Casimir bounds for a Heisenberg magnet on a pentagon

Site i has spin sᵢ and spin vector Sᵢ (ħ = 1). Enclose the lowest eigenvalue E₀ of
  (a) H = 2S₁·S₂ + 2S₁·S₅ + S₂·S₃ + 5S₃·S₄ + S₄·S₅, with all spins 3/2
  (b) H = 2S₁·S₂ + 2S₁·S₅ + S₂·S₃ + 3S₃·S₄ + S₄·S₅, with all spins 3/2
  (c) H = S₁·S₂ + S₁·S₅ + S₂·S₃ + 4S₃·S₄ + S₄·S₅, with all spins 3/2

(a) Giving each term its own lowest eigenvalue, E₀ ≥ −165/4. Larger blocks can do better, and the addition of angular momenta solves some of them.

If the spins of two groups of sites add up to p ≥ q, the scalar product of their spin vectors is at least −q(p + 1). Allowing stars (a site with some of its neighbours), write H as the sum of the left sides in
  3S₃·S₄ ≥ −3·(3/2)·(5/2) = −45/4
  2S₁·(S₂ + S₅) ≥ −2·(3/2)·4 = −12
  S₃·(S₂ + S₄) ≥ −(3/2)·4 = −6
  S₄·(S₃ + S₅) ≥ −6
The shared terms add up: 3 + 1 + 1 = 5 for S₃·S₄. So E₀ ≥ −141/4 = −35.25.

For an upper bound, take the state with
  S₁ and S₂ + S₅ (spin 3) coupled to spin 3/2 up, with scalar product −6 and ⟨S₁ᶻ⟩ = −9/10, ⟨S₂ᶻ⟩ = ⟨S₅ᶻ⟩ = 6/5
  the singlet S₃·S₄ = −15/4
In a group of sites at its largest spin p, Sᵢ acts as sᵢ/p times the group's spin, and an inner bond gives sᵢsⱼ. The moments follow from a rule: if spins p and q are coupled to total spin S with Sᶻ = S, the first has the mean z component [S(S+1) + p(p+1) − q(q+1)]/(2S + 2). A bond between separate factors of the state gives ⟨Sᵢᶻ⟩⟨Sⱼᶻ⟩. This gives ⟨H⟩ = 2·(−3) + 2·(−3) + 5·(−15/4) = −123/4 = −30.75.

Hence −35.25 ≤ E₀ ≤ −30.75, a gap of 15% of the trial energy's depth below the spectrum's mean (at 0). Numerically (uncertified) E₀ ≈ −31.1331, so the lower bound has 91% of the slack.

(b) Term by term, E₀ ≥ −135/4.

Allowing stars, write H as the sum of the left sides in
  S₃·S₄ ≥ −(3/2)·(5/2) = −15/4
  2S₁·(S₂ + S₅) ≥ −12
  S₃·(S₂ + S₄) ≥ −6
  S₄·(S₃ + S₅) ≥ −6
Here 1 + 1 + 1 = 3 for S₃·S₄. So E₀ ≥ −111/4 = −27.75.

For an upper bound, take the state with
  S₁ and S₂ + S₅ (spin 3) coupled to spin 3/2 up, with scalar product −6 and ⟨S₁ᶻ⟩ = −9/10, ⟨S₂ᶻ⟩ = ⟨S₅ᶻ⟩ = 6/5
  the singlet S₃·S₄ = −15/4
This gives ⟨H⟩ = 2·(−3) + 2·(−3) + 3·(−15/4) = −93/4 = −23.25.

Hence −27.75 ≤ E₀ ≤ −23.25, a gap of 19% of the trial energy's depth below the spectrum's mean (at 0). Numerically E₀ ≈ −23.9483, so the lower bound has 84% of the slack.

(c) Term by term, E₀ ≥ −30.

Allowing stars, write H as the sum of the left sides in
  2S₃·S₄ ≥ −2·(3/2)·(5/2) = −15/2
  S₁·(S₂ + S₅) ≥ −6
  S₃·(S₂ + S₄) ≥ −6
  S₄·(S₃ + S₅) ≥ −6
Here 2 + 1 + 1 = 4 for S₃·S₄. So E₀ ≥ −51/2 = −25.5.

For an upper bound, take the state with
  S₂ + S₅ (spin 3) and S₁ coupled to spin 3/2 up, with scalar product −6 and ⟨S₁ᶻ⟩ = −9/10, ⟨S₂ᶻ⟩ = ⟨S₅ᶻ⟩ = 6/5
  the singlet S₃·S₄ = −15/4
This gives ⟨H⟩ = −3 − 3 + 4·(−15/4) = −21.

Hence −25.5 ≤ E₀ ≤ −21, a gap of 21% of the trial energy's depth below the spectrum's mean (at 0). Numerically E₀ ≈ −21.9870, so the lower bound has 78% of the slack.